Which operators carry a lower bound: 5 electrons in 4 orbitals of H₃C···F···NH₂ with F 1.37 Å from C and 3.46 Å from N

The reacting complex H₃C···F···NH₂, with F 1.37 Å from C and 3.46 Å from N, in a straight line. We keep 5 electrons in 4 atom-centred combinations of ROHF/6-31G orbitals of the doublet, and freeze the other 22. They are 1 = sp(F→C), 2 = sp(C→F), 3 = sp(N), 4 = p(N).

Let a_p and b_p remove an up and a down electron from orbital p, and E_pq = a_p†a_q + b_p†b_q. Then H = Σ h_pq E_pq + ½ Σ (pq|rs) (E_pq E_rs − δ_qr E_ps) is defined by these rounded integrals, with h_pq = h_qp and (pq|rs) = (qp|rs) = (rs|pq). Any others are set to zero. That can drop small repulsion integrals, apart from their mean field, which we add to h. With that and the rounding, this H is only a model of the active space. Energies are in millihartree.
h11 = −2170, h22 = −1340, h33 = −2186, h44 = −1923, h12 = −506, h13 = −1, h14 = 2, h23 = −4, h34 = −23
(11|11) = 1149, (11|22) = 528, (11|33) = 154, (11|44) = 149, (22|22) = 721, (22|33) = 121, (22|44) = 117, (33|33) = 768, (33|44) = 620, (44|44) = 676
(12|12) = 16, (34|34) = 81
(11|12) = 7, (11|13) = 6, (11|14) = 6, (11|34) = 12, (22|12) = 34, (22|13) = 2, (22|14) = 2, (22|34) = 7, (33|24) = −2, (44|24) = −2, (44|34) = 3

E₀ is the lowest energy of this finite-basis H for N↑ = 3 up and N↓ = 2 down electrons. Write u_p = a_p†a_p and d_p = b_p†b_p for the occupations. ⟨H⟩ is linear in the moments, the expectation values of normal-ordered products, which make up the reduced density matrices (RDMs). As H is real, we can take the state to be real, so that a product and its adjoint have the same moment. Minimizing ⟨H⟩ over all values of the moments that meet a chosen set of necessary conditions is a semidefinite program, and gives a lower bound (the variational 2-RDM method, or bootstrap).

The N-representability conditions that we impose are:
- Sum rules: ⟨(N↑ − 3)X⟩ = ⟨(N↓ − 2)X⟩ = 0, where X is 1, a_p†a_q or b_p†b_q.
- Box bounds: a product of occupations has a moment between 0 and 1, and any other moment is within ±0.5.
- ⟨A†A⟩ ≥ 0 for each single operator A that is a product of one or two creators or annihilators.
- The square O†O has ⟨O†O⟩ ≥ 0 for every real combination O of the operators in a chosen basis, so that their moment matrix ⟨A†B⟩ is positive semidefinite. It has a block for each way of changing N↑ and N↓: a†a (with b†b and 1), a†b, b†a, aa, ba, bb, a†a†, a†b†, b†b†, a, b, a† and b†. Complete blocks give the P (pair), Q (hole pair) and G (particle–hole) conditions.

This H is small enough to diagonalize, so we do that first. To make a trial state, we take the main kets of the exact lowest state, and optimize and round their amplitudes. This trial state, which we don't normalize, gives an upper bound. In its kets, pq creates the singlet pair a_p†b_q† + a_q†b_p†, pp creates a_p†b_p†, and a lone p creates a_p†.
ψ = 100|11 33 4⟩ + 77|12 33 4⟩ + 40|22 33 4⟩ + |11 23 4⟩
Its energy is U ≈ −7407.809, and its correlation energy, counted from the determinant of its most occupied natural orbitals, is 16.0. The orbitals hold 1.36, 0.64, 2.00 and 1.00 electrons. By the gap we mean U minus the lower bound, and by a gain or loss a rise or fall of the lower bound. We also use E₀ to judge our progress and decide when to stop.

We start with all 137 operators in the basis. The bound is then −7407.970, and the gap is 0.161. Adding the T1 and T2 conditions as well, ⟨O†O + OO†⟩ ≥ 0 for every cubic O, would leave 0.160. The question is which of our operators the bound needs, if we let the gap grow to a limit of about 2.7. Choices are made before rounding, and ties or very near ties are broken arbitrarily. Gains, losses and computed bounds follow from the rounded gaps, so a very small gain or loss shows as zero. Moments, matrix entries, weights and other diagnostics are each rounded from unrounded values, so they can disagree in the last digits, or show as zero when small. Numbers are computed in floating point unless they are called proved. Proved bounds are rounded outwards, and the windows between them come from the printed numbers, as do percentages. By the minimizer we mean the optimal moments, taken near their analytic centre if they aren't unique.

Leaving aside the smallest blocks:
block | operators | gap without it | gap with no other block
a†a | 33 | 0.289 | 2.219
a†b | 16 | 0.161 | 92.0
b†a | 16 | 0.161 | 532
aa | 6 | 0.161 | 601
ba | 16 | 0.161 | 474
bb | 6 | 0.161 | 681
a†a† | 6 | 0.161 | 694
a†b† | 16 | 0.161 | 44.1
b†b† | 6 | 0.161 | 681

The dual solution is a certificate: it writes ⟨H⟩ as the bound plus nonnegative terms, such as weighted squares. A term's slack is its value in ψ, so the slacks add up to the gap and show where the bound, or ψ, falls short. In a tight certificate, an operator's square can therefore have a large weight only if the operator nearly annihilates ψ. A certificate's split into squares isn't unique, so squares that we quote in different places can come from different splits.

These are some of the certificate's main squares:
weight | operator | slack
1249 | d2 + 0.49 d1 + 0.34 b1†b2 − 0.78 + … | 0.023
607 | a3†b2 − 0.45 a1†b2 + 0.15 a4†b2 − 0.15 a3†b1 + … | 0.019
430 | d1 − 0.64 b1†b2 − 0.6 a1†a2 − 0.68 + … | 0.013
352 | a4†b2 − 0.45 a1†b2 − 0.14 a2†b2 + 0.12 a1†b1 + … | 0.016
262 | a2†b1† − 0.49 a1†b2† + 0.42 a1†b1† + 0.22 a2†b2† + … | 0.001
212 | a1†b1† + 0.89 a1†b2† + 0.29 a2†b2† + 0.23 a4†b2† + … | 0.006
205 | a1†a2 − 0.75 u1 + 0.59 u2 − 0.46 a2†a1 + … | 0.012
Since a3†b2 puts an electron into the nearly full sp(N), it nearly annihilates ψ, and its square averages to about 0 there.
The operator d1 − 1.5 b1†b2 takes an electron from the antibonding combination of sp(F→C) and sp(C→F), φ1 − 1.5φ2 (where φ_p is orbital p), which holds only 0.007 down electrons. So its square averages to only 0.023 in ψ, against 0.68 for d1 alone.
The operator a1†b2 + 0.7 a2†b2 puts an electron into the bonding combination of sp(F→C) and sp(C→F), φ1 + 0.7φ2, which already holds 0.99 up electrons. So its square averages to only 0.0083 in ψ, against 0.068 for a1†b2 alone.

We first remove the whole of blocks a†b, b†a, aa, ba, bb, a†a†, b†b†, a, b, a† and b†, which leaves a gap of 0.161. We then try removing each operator in turn, and drop a2†a3, a3†a2, u3, a4†a1, a4†a3, u4, b1†b4, b2†b3, b3†b2, b4†b1, d4, a1†b2†, a1†b3†, a2†b3†, a3†b2†, a4†b2† and a4†b3†, which add little. That leaves a gap of 0.173. From here we remove one operator at a time. Removing an operator is like adding an infinite ε to its diagonal entry in the moment matrix. As ε grows, the bound falls at the rate Z, the operator's diagonal entry in the certificate's Gram matrix. But Z shrinks as other operators take over, at first over the range r = −Z/(dZ/dε). So Zr is a rough guide to the loss. It is usually too low, and far too low if the others can't take over fully. One extra solve gives Z and r for every operator, from the interior-point solver's Hessian on the central path at a barrier weight of gap/200. The first time, we try every removal by solving again. After that we try the four with the least Zr, five at random, and those that lost least when last tried. We take the one that loses least, and the tables show it with a random sample of the others that we tried.

With 32 operators left, the gap is 0.173. We try 32 removals, and show 8.
operator | Z | r | Zr | loss
u1 | 294 | 0.000047 | 0.014 | 18.19
a1†a3 | 0.063 | 0.15 | 0.009 | 0.015
a2†a4 | 0.066 | 0.16 | 0.011 | 0.018
a3†a1 | 38 | 0.000033 | 0.001 | 0.069
b1†b2 | 346 | 0.00031 | 0.11 | 4.80
b4†b3 | 0.011 | 2.4 | 0.026 | 0.051
a1†b4† | 0.24 | 0.021 | 0.005 | 0.118
a3†b4† | 198 | 0.000029 | 0.006 | 3.21
We remove a1†a3, which moves an electron from sp(N) to sp(F→C).

With 31 operators left, the gap is 0.188. We try 13 removals, and show 8.
operator | Z | r | Zr | loss
a1†a2 | 515 | 0.00048 | 0.25 | 15.40
a1†a4 | 0.090 | 0.10 | 0.009 | 1.989
a2†a4 | 0.061 | 0.23 | 0.014 | 1.989
b2†b1 | 133 | 0.00072 | 0.10 | 8.90
b2†b4 | 10 | 0.00021 | 0.002 | 1.342
b4†b2 | 0.019 | 0.46 | 0.009 | 0.030
a3†b1† | 17 | 0.000067 | 0.001 | 0.225
a4†b1† | 48 | 0.000036 | 0.002 | 0.329
We remove b4†b2, which moves an electron from sp(C→F) to p(N).

With 30 operators left, the gap is 0.218. We try 12 removals, and show 7.
operator | Z | r | Zr | loss
a3†a1 | 94 | 0.00013 | 0.012 | 8.48
a4†a2 | 138 | 0.000081 | 0.011 | 0.182
d3 | 4.6 | 0.00052 | 0.002 | 0.065
b4†b3 | 0.011 | 2.6 | 0.029 | 0.086
a1†b1† | 364 | 0.00023 | 0.084 | 2.78
a1†b4† | 0.28 | 0.026 | 0.007 | 0.149
a2†b4† | 0.21 | 0.081 | 0.017 | 0.142
We remove d3, which counts the down electrons in sp(N). That makes the constant matter more: its loss rises from 2.117 to 4.80.
The new minimizer has ⟨d3a1†a2⟩ = −0.04 (0.46 in ψ; coefficient 0 in ⟨H⟩), ⟨u2⟩ = 0.32, ⟨d3⟩ = 1.00, ⟨u1u2⟩ = 0.00 and ⟨a1†a2⟩ = 0.46. For O = a1†a2 + 0.9 d3 − 1.1,
⟨O†O⟩ = [⟨u2⟩ − ⟨u1u2⟩] + 0.81⟨d3⟩ + 1.21 + 1.8⟨d3a1†a2⟩ − 2.2⟨a1†a2⟩ − 1.98⟨d3⟩ = 0.32 + 0.81 + 1.21 − 0.07 − 1.01 − 1.98 = −0.72, against 0.18 in ψ.

With 29 operators left, the gap is 0.283. We try 10 removals, and show 7.
operator | Z | r | Zr | loss
u2 | 552 | 0.00021 | 0.12 | 9.98
d1 | 1409 | 0.00051 | 0.72 | 15.07
a1†b4† | 0.030 | 0.95 | 0.029 | 0.100
a2†b2† | 52 | 0.0032 | 0.17 | 1.130
a2†b4† | 0.064 | 1.2 | 0.077 | 0.081
a3†b1† | 22 | 0.000093 | 0.002 | 0.444
a4†b1† | 39 | 0.000068 | 0.003 | 0.550
We remove a2†b4†, which puts a pair into sp(C→F) and p(N).
The new minimizer has ⟨b1†b4⟩ = −0.026 (0.000 in ψ; coefficient 4 in ⟨H⟩, counting every term with this moment) and ⟨a1†b4†b1a2⟩ = 0.017 (0.000 in ψ; coefficient 0 in ⟨H⟩). For A = a2†b1†, B = a2†b2†, C = a1†b4† and D = a2†b4†,
⟨A†A⟩ = 1 − ⟨u2⟩ − ⟨d1⟩ + ⟨u2d1⟩ = 0.2531
⟨A†B⟩ = −⟨b1†b2⟩ + ⟨u2b1†b2⟩ = −0.3282, ⟨B†B⟩ = 1 − ⟨u2⟩ − ⟨d2⟩ + ⟨u2d2⟩ = 0.4263
⟨A†C⟩ = ⟨a1†b4†b1a2⟩ = 0.017, ⟨B†C⟩ = ⟨a1†b4†b2a2⟩ = −0.006, ⟨C†C⟩ = 1 − ⟨u1⟩ − ⟨d4⟩ + ⟨u1d4⟩ = 0.32
⟨A†D⟩ = −⟨b1†b4⟩ + ⟨u2b1†b4⟩ = 0.038, ⟨B†D⟩ = −⟨b2†b4⟩ + ⟨u2b2†b4⟩ = 0.011, ⟨C†D⟩ = −⟨a1†a2⟩ + ⟨d4a1†a2⟩ = −0.23, ⟨D†D⟩ = 1 − ⟨u2⟩ − ⟨d4⟩ + ⟨u2d4⟩ = 0.68
So O = A + 0.8B − 0.1C − 0.1D has ⟨O†O⟩ = −0.0056, against 0.0012 in ψ.

With 28 operators left, the gap is 0.364. We try 12 removals, and show 6.
operator | Z | r | Zr | loss
u1 | 312 | 0.00046 | 0.14 | 19.03
a3†a1 | 130 | 0.00012 | 0.016 | 8.47
a4†a2 | 314 | 0.00050 | 0.16 | 0.255
b4†b3 | 0.012 | 3.5 | 0.042 | 0.140
a3†b1† | 19 | 0.00012 | 0.002 | 2.060
a4†b1† | 42 | 0.000080 | 0.003 | 2.135
We remove b4†b3, which moves an electron from sp(N) to p(N).

With 27 operators left, the gap is 0.504. We try 10 removals, and show 8.
operator | Z | r | Zr | loss
a1†a4 | 0.19 | 0.060 | 0.011 | 1.993
a4†a2 | 272 | 0.00040 | 0.11 | 0.212
b1†b3 | 0.27 | 1.1 | 0.30 | 0.931
a2†b1† | 230 | 0.00078 | 0.18 | 2.429
a2†b2† | 38 | 0.0020 | 0.076 | 1.101
a3†b1† | 23 | 0.00013 | 0.003 | 2.060
a3†b4† | 16 | 0.00021 | 0.003 | 8.06
a4†b1† | 52 | 0.000088 | 0.005 | 2.129
We remove a4†a2, which moves an electron from sp(C→F) to p(N). That makes the constant matter more: its loss rises from 5.80 to 7.62.
The new minimizer has ⟨a2†b1†b2a4⟩ = −0.021 (0.000 in ψ; coefficient 0 in ⟨H⟩), ⟨d1a2†a4⟩ = 0.017 (0.000 in ψ; coefficient 0 in ⟨H⟩), ⟨u2⟩ = 0.321, ⟨d1⟩ = 0.68, ⟨d2⟩ = 0.320, ⟨u2u4⟩ = 0.321, ⟨d1d2⟩ = 0.000 and ⟨b1†b2⟩ = 0.459. For O = a4†a2 + 0.7 b1†b2 − 0.5 d1,
⟨O†O⟩ = [⟨u2⟩ − ⟨u2u4⟩] + 0.49[⟨d2⟩ − ⟨d1d2⟩] + 0.25⟨d1⟩ + 1.4⟨a2†b1†b2a4⟩ − ⟨d1a2†a4⟩ − 0.7⟨b1†b2⟩ = 0.000 + 0.157 + 0.170 − 0.029 − 0.017 − 0.321 = −0.040, against 0.0054 in ψ.

With 26 operators left, the gap is 0.716. We try 14 removals, and show 7.
operator | Z | r | Zr | loss
1 | 2021 | 0.0011 | 2.2 | 7.62
a2†a4 | 0.24 | 0.41 | 0.10 | 7.78
b1†b3 | 0.27 | 1.0 | 0.27 | 0.941
b2†b4 | 63 | 0.011 | 0.69 | 13.71
b3†b1 | 10 | 0.0076 | 0.076 | 14.70
a3†b1† | 8.9 | 0.00045 | 0.004 | 2.070
a3†b4† | 13 | 0.00036 | 0.005 | 8.06
We remove b1†b3, which moves an electron from sp(N) to sp(F→C).
The new minimizer has ⟨b1†b4⟩ = −0.09 (0.00 in ψ; coefficient 4 in ⟨H⟩). For A = b2†b4, B = d2, C = b2†b1 and D = b1†b3,
⟨A†A⟩ = ⟨d4⟩ − ⟨d2d4⟩ = 0.0095
⟨A†B⟩ = ⟨b2†b4⟩ = −0.0526, ⟨B†B⟩ = ⟨d2⟩ = 0.320
⟨A†C⟩ = ⟨b1†b4⟩ − ⟨d2b1†b4⟩ = −0.0797, ⟨B†C⟩ = ⟨b1†b2⟩ = 0.459, ⟨C†C⟩ = ⟨d1⟩ − ⟨d1d2⟩ = 0.680
⟨A†D⟩ = −⟨b1†b4†b3b2⟩ = 0.026, ⟨B†D⟩ = ⟨d2b1†b3⟩ = −0.055, ⟨C†D⟩ = 0, ⟨D†D⟩ = ⟨d3⟩ − ⟨d1d3⟩ = 0.32
So O = A − 0.6B + 0.5C − 0.2D has ⟨O†O⟩ = −0.0081, against 0.022 in ψ.

Every removal that we try now would take the gap past our limit, so we stop. A check of all the removals shows that the cheapest, of a2†b2†, would raise it to 2.747. We end with these 25 operators, for which the bound is −7409.466 and the gap is 1.657:
Block a†a: 1, u1, a1†a2, a1†a4, a2†a1, u2, a2†a4, a3†a1, a3†a4, d1, b1†b2, b2†b1, d2, b2†b4, b3†b1, b3†b4
Block a†b†: all but a1†b2†, a1†b3†, a2†b3†, a2†b4†, a3†b2†, a4†b2† and a4†b3†

Losses don't add. Two operators that can stand in for each other lose more together than the sum, and two that need each other lose less. We try a random 40 of the 239 pairs that share an orbital or a block. These are the three that lose most relative to the sum, the two that lose least, and three more at random:
A | B | without A | without B | without both
u1 | a2†a1 | 19.89 | 5.45 | 61.9
a1†a2 | a2†a1 | 15.86 | 5.45 | 119.3
a2†a1 | a1†b1† | 5.45 | 5.61 | 21.66
a2†a4 | b1†b2 | 7.78 | 5.29 | 13.08
b2†b1 | b2†b4 | 14.96 | 16.93 | 20.60
a1†b1† | a2†b2† | 5.61 | 1.090 | 5.64
a1†b1† | a4†b1† | 5.61 | 2.50 | 7.98
a3†b1† | a4†b4† | 2.12 | 86.0 | 86.1

For comparison, a greedy search upwards from an empty basis picks these, with the gap after each: a1† and a2† → 517; a3†b3†, a3†b4†, a4†b3† and a4†b4† → 333; b1†a1, b2†a1 and b2†a2 → 263.5; b1†a2 → 219.8; d1 and b1†b2 → 172.6; a3†a1 → 166.7; b1†a4 and b2†a4 → 153.9; a4†a1 → 143.7; u2, a3†a4 and b3†b4 → 122.5; b1a2 and b2a2 → 98.1; u1 → 90.5; b1†b4 → 80.7; b3†b1 → 70.6; d2 → 66.0.

The sum-of-squares certificate for the conditions that we chose, rounded to rational numbers and verified in exact arithmetic, proves E₀ ≥ −7409.466. These are some of its main squares:
weight | operator | slack
1327 | d1 + 0.48 d2 + 0.36 u1 − 1.02 + … | 0.08
718 | u2 + 0.57 a1†a2 + 0.48 d2 − 0.94 + … | 0.12
516 | a1†b1† + 0.68 a2†b1† + 0.13 a2†b2† + … | 0.02
423 | d2 + 0.68 b1†b2 − 0.37 b2†b1 − 0.54 + … | 0.12
271 | u1 − 0.81 a1†a2 + 0.32 a2†a1 − 0.5 + … | 0.10
66 | a2†b1† + 0.77 a2†b2† − 0.04 a1†b4† + … | 0.04
The operator a1†b1† + 0.7 a2†b1† puts an electron into the bonding combination of sp(F→C) and sp(C→F), φ1 + 0.7φ2, which already holds 0.99 up electrons. So its square averages to only 0.0082 in ψ, against 0.068 for a1†b1† alone.

With the trial state, we have proved −7409.466 ≤ E₀ ≤ −7407.808, a window of 1.658, or 10% of ψ's correlation energy. Our earlier diagonalization gave E₀ ≈ −7407.969, so the lower bound is off by 1.497 and the upper by 0.161.